Li₆¹⁷⁺ as a trigonal prism: a lower bound from the local energy of a combination of Slater functions

An electron moves around these fixed nuclei, with positions (x, y, z) in bohr:
  1: charge 3 at (0.289, 0, 0.25)
  2: charge 3 at (−0.144, 0.25, 0.25)
  3: charge 3 at (−0.144, −0.25, 0.25)
  4: charge 3 at (0.289, 0, −0.25)
  5: charge 3 at (−0.144, 0.25, −0.25)
  6: charge 3 at (−0.144, −0.25, −0.25)
E is the ground-state energy. In atomic units, without the constant repulsion between the nuclei, H = −∇²/2 + V, where V is the sum over the nuclei of −(charge)/(distance from the nucleus). Write Δ for ∇².
A variational calculation with many Gaussians gives E ≈ −36.13 (computed). The task is to prove a lower bound without a basis set.

Terms that are alike share a coefficient, and are written as sums:
  Σ is over all the nuclei
  Σ_K is over the pairs (1, 2), (1, 3), (2, 3), (4, 5), (4, 6) and (5, 6), 0.50 apart
  Σ_L is over the pairs (1, 4), (2, 5) and (3, 6), 0.50 apart
  Σ_M is over the pairs (1, 5), (1, 6), (2, 4), (2, 6), (3, 4) and (3, 5), 0.71 apart
  Σ_U is over the triples (1, 2, 4), (1, 3, 4), (2, 1, 5), (2, 3, 5), (3, 1, 6), (3, 2, 6), (4, 5, 1), (4, 6, 1), (5, 4, 2), (5, 6, 2), (6, 4, 3) and (6, 5, 3)
Inside a sum, a, b and d are the electron's distances from the first, second and third nucleus. So |∇a| = 1 and Δa = 2/a, and c = ∇a·∇b is the cosine of the angle between the directions to the two nuclei. Also r² = x² + y² + z².

For a positive function P, which may have cusps but no kink across a surface, the local energy of φ = P is
  W = Hφ/φ = V − ΔP/(2P).
For any state ψ, integration by parts gives ⟨ψ|H − W|ψ⟩ = ∫|∇ψ − ψ∇φ/φ|²/2 ≥ 0, so E ≥ inf W (Barta's inequality). If P is a linear combination of fixed functions, W ≥ a given bound is one linear constraint on the coefficients for each point, so the best bound comes from linear programs, and needs no integrals. Only a few constraints are active. Adding a multiple of f to P changes W at the rate ((V − W)f − Δf/2)/P. The sum of these rates, weighted by the active constraints' Lagrange multipliers, is the rate at which the best bound starts to change, so it gives the coefficient's sign. The exception is an f that outgrows P far away, as a negative coefficient would then make P negative. Limits are for ε → 0⁺. Where W diverges, the constraint is that its leading coefficient is not negative, and the rates are those of that coefficient. The rates use the printed coefficients. Multipliers and optimized values are only computed. The multipliers add up to 1, apart from those where W diverges, and negligible ones are left out. “Proved” means that P > 0 and W ≥ the bound were verified for all configurations by interval arithmetic on boxes, with 1/r as a coordinate far away, and with each pole bounded through its coefficient. Proved bounds are rounded down, and the gaps and their percentages come from the bounds and E as printed.

Far away, W tends to −k²/2 if P falls off as exp(−kr), so the bound can only approach E if k ≤ √(−2E) ≈ 8.50. Start with equal orbitals on all the nuclei, P = Σ(exp(−7.3a)). At a nucleus, W has a pole with coefficient 7.3/P minus the charge. For one nucleus of each kind:
  nucleus 1: P ≈ 1.089, coefficient 3.703
No pole is negative, and E ≥ −54.7 is proved, which leaves a gap of 19 to the computed E. W is lowest at (0, 0, 0), 0.38 from nuclei 1, 2, 3, 4, 5 and 6, which is constraint (1).

Each new term comes from a scan of simple ones, with exponents and constants sized from the variational calculation. Every candidate in turn is added, with all the coefficients roughly optimized, and is set aside if that fails or makes them very large. One of the rest is picked by how close its bound comes to the computed E, with a penalty for a long formula. The other candidates shown are sampled afterwards, favouring those that gain, but leaving out any that beat it or nearly tie. Pairs of the candidates shown are tried too, though some may be skipped. A pair is kept only if it looks clearly better than those tried that include the term picked and have no tiny coefficient. The search also tries dropping a term that it added earlier. These tries are reported only when they are adopted.

Round 1. About 70 candidates are tried for a term βf, including these:
  f = Σ_U(exp(−2.5a − 2.5b − 2.5d)).
  f = Σ_K((a + b) exp(−3.65a − 3.65b)), Δf = Σ_K((2/a − 7.3(a + b)/a + 2/b − 7.3(a + b)/b − 14.6(1 + c) + 26.645(1 + c)(a + b)) exp(−3.65a − 3.65b)). It outgrows P far away, so β ≥ 0.
  f = Σ_K((a − b)² exp(−3.65a − 3.65b)), Δf = Σ_K((4(a − b)/a − 7.3(a − b)²/a − 4(a − b)/b − 7.3(a − b)²/b + 4(1 − c) + 26.645(1 + c)(a − b)²) exp(−3.65a − 3.65b)).
  f = Σ_L(exp(−3.65a − 3.65b)/(a + b)), Δf = Σ_L((−7.3/(a(a + b)) − 7.3/(b(a + b)) + 26.645(1 + c)/(a + b) − 2/(a(a + b)²) − 2/(b(a + b)²) + 14.6(1 + c)/(a + b)² + 4(1 + c)/(a + b)³) exp(−3.65a − 3.65b)).
  f = Σ(a exp(−7.3a)), Δf = Σ((2/a − 29.2 + 53.29a) exp(−7.3a)). It outgrows P far away, so β ≥ 0.
  f = Σ(exp(−10a)), Δf = Σ((100 − 20/a) exp(−10a)).
With all the coefficients optimized again:
  f | rate at (1) | best β | bound
  Σ_U(exp(−2.5a − 2.5b − 2.5d)) | 38 | 8.6 | −39.7
  Σ_K((a + b) exp(−3.65a − 3.65b)) | 12 | 8.0 | −41.4
  Σ_K((a − b)² exp(−3.65a − 3.65b)) | −1.7 | −5.7 | −47.4
  Σ_L(exp(−3.65a − 3.65b)/(a + b)) | 2.2 | 1.1 | −53.2
  Σ(a exp(−7.3a)) | 4.7 | 3.5 | −47.6
  Σ(exp(−10a)) | −5.8 | −0.58 | −50.4
Keep Σ_U(exp(−2.5a − 2.5b − 2.5d)), so that P = Σ(exp(−7.3a)) + β Σ_U(exp(−2.5a − 2.5b − 2.5d)).
With β = 8, E ≥ −39.8 is proved, which leaves a gap of 3.7.

Round 2. About 70 candidates are tried for a term γf, including these:
  f = Σ_L(ab exp(−10a − 10b)), Δf = Σ_L((2a/b + 2b/a − 20a(2 + c) − 20b(2 + c) + 2c + 200ab(1 + c)) exp(−10a − 10b)).
  f = Σ_K(exp(−3.65a − 3.65b)), Δf = Σ_K((−7.3/a − 7.3/b + 26.645(1 + c)) exp(−3.65a − 3.65b)).
  f = z² exp(−10√(0.1 + r²)), Δf = (2 + 100r²z²/(0.1 + r²) + 10r²z²/((0.1 + r²)√(0.1 + r²)) − 70z²/√(0.1 + r²)) exp(−10√(0.1 + r²)).
  f = Σ_M(b² exp(−7.3a) + a² exp(−7.3b)), Δf = Σ_M((6 − 14.6b²/a + 53.29b² − 29.2bc) exp(−7.3a) + (6 − 14.6a²/b + 53.29a² − 29.2ac) exp(−7.3b)). It outgrows P far away, so γ ≥ 0.
  f = Σ_L(exp(−3.65a − 3.65b)), Δf = Σ_L((−7.3/a − 7.3/b + 26.645(1 + c)) exp(−3.65a − 3.65b)).
  f = Σ_L((a + b) exp(−3.65a − 3.65b)), Δf = Σ_L((2/a − 7.3(a + b)/a + 2/b − 7.3(a + b)/b − 14.6(1 + c) + 26.645(1 + c)(a + b)) exp(−3.65a − 3.65b)). It outgrows P far away, so γ ≥ 0.
With all the coefficients optimized again:
  f | best γ | bound
  Σ_L(ab exp(−10a − 10b)) | −920 | −39.4
  Σ_K(exp(−3.65a − 3.65b)) | 2.0 | −37.6
  z² exp(−10√(0.1 + r²)) | 190 | −38.2
  Σ_M(b² exp(−7.3a) + a² exp(−7.3b)) | 4.1 | −39.5
  Σ_L(exp(−3.65a − 3.65b)) | −2.0 | −39.4
  Σ_L((a + b) exp(−3.65a − 3.65b)) | 4.5 | −39.6
Keep Σ_K(exp(−3.65a − 3.65b)), so that P = Σ(exp(−7.3a)) + β Σ_U(exp(−2.5a − 2.5b − 2.5d)) + γ Σ_K(exp(−3.65a − 3.65b)).
With γ = 2 and β = 4.6, E ≥ −37.57 is proved, which leaves a gap of 1.4.
At the optimum, the active constraints are:
  (1) (0.52, 0, 0.22), 0.23 from nucleus 1: multiplier 0.49
  (2) (0, 0, 0.51), 0.39 from nuclei 1, 2 and 3: multiplier 0.3
  (3) (0, 0, 0), 0.38 from nuclei 1, 2, 3, 4, 5 and 6: multiplier 0.21

Round 3. So far k = 7.3. Try other values in P = Σ(exp(−ka)) + β Σ_U(exp(−ka/3 − kb/3 − kd/3)) + γ Σ_K(exp(−0.5ka − 0.5kb)), with k/3 rounded up to two digits, optimizing the coefficients for each:
  k = 6.1: −38.47
  k = 6.8: set aside (meaning that the optimization failed, or made a coefficient far larger)
  k = 7.3: −37.56
  k = 7.9: set aside
  k = 8.5: set aside
So k stays at 7.3.

Round 4. About 70 candidates are tried for a term δf, including these:
  f = exp(−7.3√(0.3 + r²)), Δf = (53.29r²/(0.3 + r²) + 7.3r²/((0.3 + r²)√(0.3 + r²)) − 21.9/√(0.3 + r²)) exp(−7.3√(0.3 + r²)).
  f = Σ_M((a² − b²) exp(−20a) + (b² − a²) exp(−20b)), Δf = Σ_M((−120a + 40b²/a + 400a² − 400b² + 80bc) exp(−20a) + (40a²/b − 120b − 400a² + 80ac + 400b²) exp(−20b)).
  f = Σ_U(abd exp(−2.5a − 2.5b − 2.5d)).
  f = z² exp(−7.3√(0.3 + r²))/(0.3 + r²), Δf = (2/(0.3 + r²) − 51.1z²/((0.3 + r²)√(0.3 + r²)) − 14z²/(0.3 + r²)² + 53.29r²z²/(0.3 + r²)² + 36.5r²z²/((0.3 + r²)²√(0.3 + r²)) + 8r²z²/(0.3 + r²)³) exp(−7.3√(0.3 + r²)).
  f = Σ_M(exp(−5a − 5b)), Δf = Σ_M((−10/a − 10/b + 50 + 50c) exp(−5a − 5b)).
  f = Σ_K(ab exp(−5a − 5b)), Δf = Σ_K((2a/b + 2b/a − 10a(2 + c) − 10b(2 + c) + 2c + 50ab(1 + c)) exp(−5a − 5b)).
With all the coefficients optimized again:
  f | rates at (1), (2), (3) | weighted sum | best δ | bound
  exp(−7.3√(0.3 + r²)) | 0.0041, 0.011, 0.045 | 0.015 | 52 | −37.17
  Σ_M((a² − b²) exp(−20a) + (b² − a²) exp(−20b)) | 1.1, 0.15, 0.036 | 0.59 | 0.13 | −37.49
  Σ_U(abd exp(−2.5a − 2.5b − 2.5d)) | 0.16, 0.19, −0.0023 | 0.13 | 3.8 | −37.39
  z² exp(−7.3√(0.3 + r²))/(0.3 + r²) | −0.00061, 0.030, −0.014 | 0.0058 | 39 | −37.39
  Σ_M(exp(−5a − 5b)) | −0.18, −0.18, 0.29 | −0.081 | −2.8 | −37.49
  Σ_K(ab exp(−5a − 5b)) | 0.028, 0.11, 0.015 | 0.050 | 15 | −36.98
Keep Σ_K(ab exp(−5a − 5b)), so that P = Σ(exp(−7.3a)) + β Σ_U(exp(−2.5a − 2.5b − 2.5d)) + γ Σ_K(exp(−3.65a − 3.65b)) + δ Σ_K(ab exp(−5a − 5b)).
With δ = 15, γ = 1.3 and β = 4.6, E ≥ −36.98 is proved, which leaves a gap of 0.85.
At the optimum, the active constraints are:
  (1) (0, 0, 0), 0.38 from nuclei 1, 2, 3, 4, 5 and 6: multiplier 0.6
  (2) (0.242, 0, 0.377), 0.14 from nucleus 1: multiplier 0.4

Round 5. About 70 candidates are tried for a term ηf, including these:
  f = Σ_L(exp(−10a − 10b)), Δf = Σ_L((−20/a − 20/b + 200 + 200c) exp(−10a − 10b)).
  f = Σ_M(exp(−7.3a − 3.65b) + exp(−3.65a − 7.3b)), Δf = Σ_M((−14.6/a − 7.3/b + 13.3225(5 + 4c)) exp(−7.3a − 3.65b) + (−7.3/a − 14.6/b + 13.3225(5 + 4c)) exp(−3.65a − 7.3b)).
  f = Σ(a² exp(−7.3a)), Δf = Σ((6 − 43.8a + 53.29a²) exp(−7.3a)). It outgrows P far away, so on its own it needs η ≥ 0.
  f = exp(−10√(0.1 + r²)), Δf = (100r²/(0.1 + r²) + 10r²/((0.1 + r²)√(0.1 + r²)) − 30/√(0.1 + r²)) exp(−10√(0.1 + r²)).
  f = Σ_M((a² − b²) exp(−20a) + (b² − a²) exp(−20b)).
With all the coefficients optimized again:
  f | rates at (1), (2) | weighted sum | best η | bound
  Σ_L(exp(−10a − 10b)) | −0.024, −0.027 | −0.025 | −7.5 | −36.79
  Σ_M(exp(−7.3a − 3.65b) + exp(−3.65a − 7.3b)) | 0.181, −0.274 | −0.001 | no gain (meaning under about 1% of what is left to gain)
  Σ(a² exp(−7.3a)) | −0.00034, −0.20 | −0.080 | no gain
  exp(−10√(0.1 + r²)) | 0.37, −0.045 | 0.20 | 0.42 | −36.93
  Σ_M((a² − b²) exp(−20a) + (b² − a²) exp(−20b)) | 0.035, 1.5 | 0.62 | 0.052 | −36.94
Some of their pairs, including the one that looked best, as ηf + ζg:
  f | g | best η, ζ | bound
  Σ_L(exp(−10a − 10b)) | exp(−10√(0.1 + r²)) | −6.5, 0.43 | −36.73
  Σ(a² exp(−7.3a)) | exp(−10√(0.1 + r²)) | 1.4, 2.6 | −36.75
  Σ_M(exp(−7.3a − 3.65b) + exp(−3.65a − 7.3b)) | exp(−10√(0.1 + r²)) | −1.8, 3.5 | −36.55
  Σ_L(exp(−10a − 10b)) | Σ_M(exp(−7.3a − 3.65b) + exp(−3.65a − 7.3b)) | −7.6, 0.18 | −36.78
Keep Σ_M(exp(−7.3a − 3.65b) + exp(−3.65a − 7.3b)) and exp(−10√(0.1 + r²)), so that P = Σ(exp(−7.3a)) + β Σ_U(exp(−2.5a − 2.5b − 2.5d)) + γ Σ_K(exp(−3.65a − 3.65b)) + δ Σ_K(ab exp(−5a − 5b)) + η Σ_M(exp(−7.3a − 3.65b) + exp(−3.65a − 7.3b)) + ζ exp(−10√(0.1 + r²)).
With ζ = 3.4, η = −1.8, δ = 7.2, γ = 1.48 and β = 4.3, E ≥ −36.56 is proved, which leaves a gap of 0.43.

In all, P = Σ(exp(−7.3a)) + 4.3 Σ_U(exp(−2.5a − 2.5b − 2.5d)) + 1.48 Σ_K(exp(−3.65a − 3.65b)) + 7.2 Σ_K(ab exp(−5a − 5b)) − 1.8 Σ_M(exp(−7.3a − 3.65b) + exp(−3.65a − 7.3b)) + 3.4 exp(−10√(0.1 + r²))
gives E ≥ −36.56. The gap is 1.2% of the binding energy, −E.